The Neumann gap of a dodecomino

· A · B
C D E F
G H I ·
J K L ·

With ∂ψ/∂n = 0 on the boundary of these 12 unit squares, the continuum −∇² has λ₁ = 0. Bound λ₂. Does the Payne–Weinberger bound for convex regions survive?

Bounds are rounded outwards (lower ones down, upper ones up). Widths come from the printed bounds.

Let m be the mean of ψ on a square. Over adjacent pairs, Σ(m − m′)² ≤ ∫|∇ψ|², and the variance within the squares is at most ∫|∇ψ|²/π². Adding the variances between and within them gives 1/λ₂ ≤ 1/a + 1/π², where a is the gap of the squares' graph Laplacian.

Dropping CG, EI, JK and KL leaves a tree. Join every pair of squares by its path. By Cauchy–Schwarz, 12/a is at most the largest total length of the paths through one link.

link | smaller side | sizes | each side's summed distances to it | total length
DH | ABCDEF | 6, 6 | 8, 7 | 6×6 + 6×8 + 6×7 = 126
DE | BEF | 3, 9 | 3, 15 | 3×9 + 9×3 + 3×15 = 99
EF | BF | 2, 10 | 1, 24 | 2×10 + 10×1 + 2×24 = 78
GH | GJ | 2, 10 | 1, 18 | 2×10 + 10×1 + 2×18 = 66
HI | IL | 2, 10 | 1, 18 | 2×10 + 10×1 + 2×18 = 66
BF | B | 1, 11 | 0, 34 | 11 + 34 = 45
GJ | J | 1, 11 | 0, 28 | 11 + 28 = 39
IL | L | 1, 11 | 0, 28 | 11 + 28 = 39
AD | A | 1, 11 | 0, 20 | 11 + 20 = 31
CD | C | 1, 11 | 0, 20 | 11 + 20 = 31
HK | K | 1, 11 | 0, 20 | 11 + 20 = 31

So a ≥ 2/21 and λ₂ ≥ 0.0943. The full Laplacian has the diagonal (1, 1, 2, 4, 3, 2, 3, 4, 3, 2, 3, 2). With 0.301 taken off it, the pivots are 0.699, 0.699, 1.70, 1.68, 2.10, −0.207, 1.98, 2.57, 3.19, 1.05, 0.825, 0.011. Only F's is negative, so a > 0.301 and λ₂ ≥ 0.292. From above, try a bilinear ψ with these corner values:

 · −1 −2 21 20
−6 −3  1 14 18
−7 −5  0  7 16
−8 −7 −4 −3  ·
−9 −8 −6 −5  ·

Summed from A to L, ∫|∇ψ|² = (40 + 160 + 52 + 136 + 732 + 400 + 28 + 154 + 426 + 12 + 52 + 30)/6 = 1111/3, ∫ψ² = (70 + 12064 + 1018 + 178 + 1446 + 7000 + 1654 + 652 + 204 + 2310 + 1432 + 744)/36 = 7193/9 and ∫ψ = −1/4. Without its mean, ψ gives λ₂ ≤ 0.464. On triangles of diameter h, Crouzeix–Raviart elements with Liu's correction, and conforming linear ones, give these lower and upper bounds:

h | edges | lower | upper | width/upper | time
1 | 81 | 0.345 | 0.470 | 27% | 7 ms
1/2 | 306 | 0.377 | 0.426 | 12% | 10 ms
1/4 | 1188 | 0.390 | 0.409 | 4.6% | 20 ms
1/8 | 4680 | 0.3958 | 0.4031 | 1.8% | 0.2 s (also bounding λ₃ to λ₆)

The farthest corners are 4 apart across and 4 in height. For a convex region, Payne and Weinberger would give λ₂ ≥ π²/32 = 0.308. Here it happens to hold, since λ₂ ≥ 0.3958.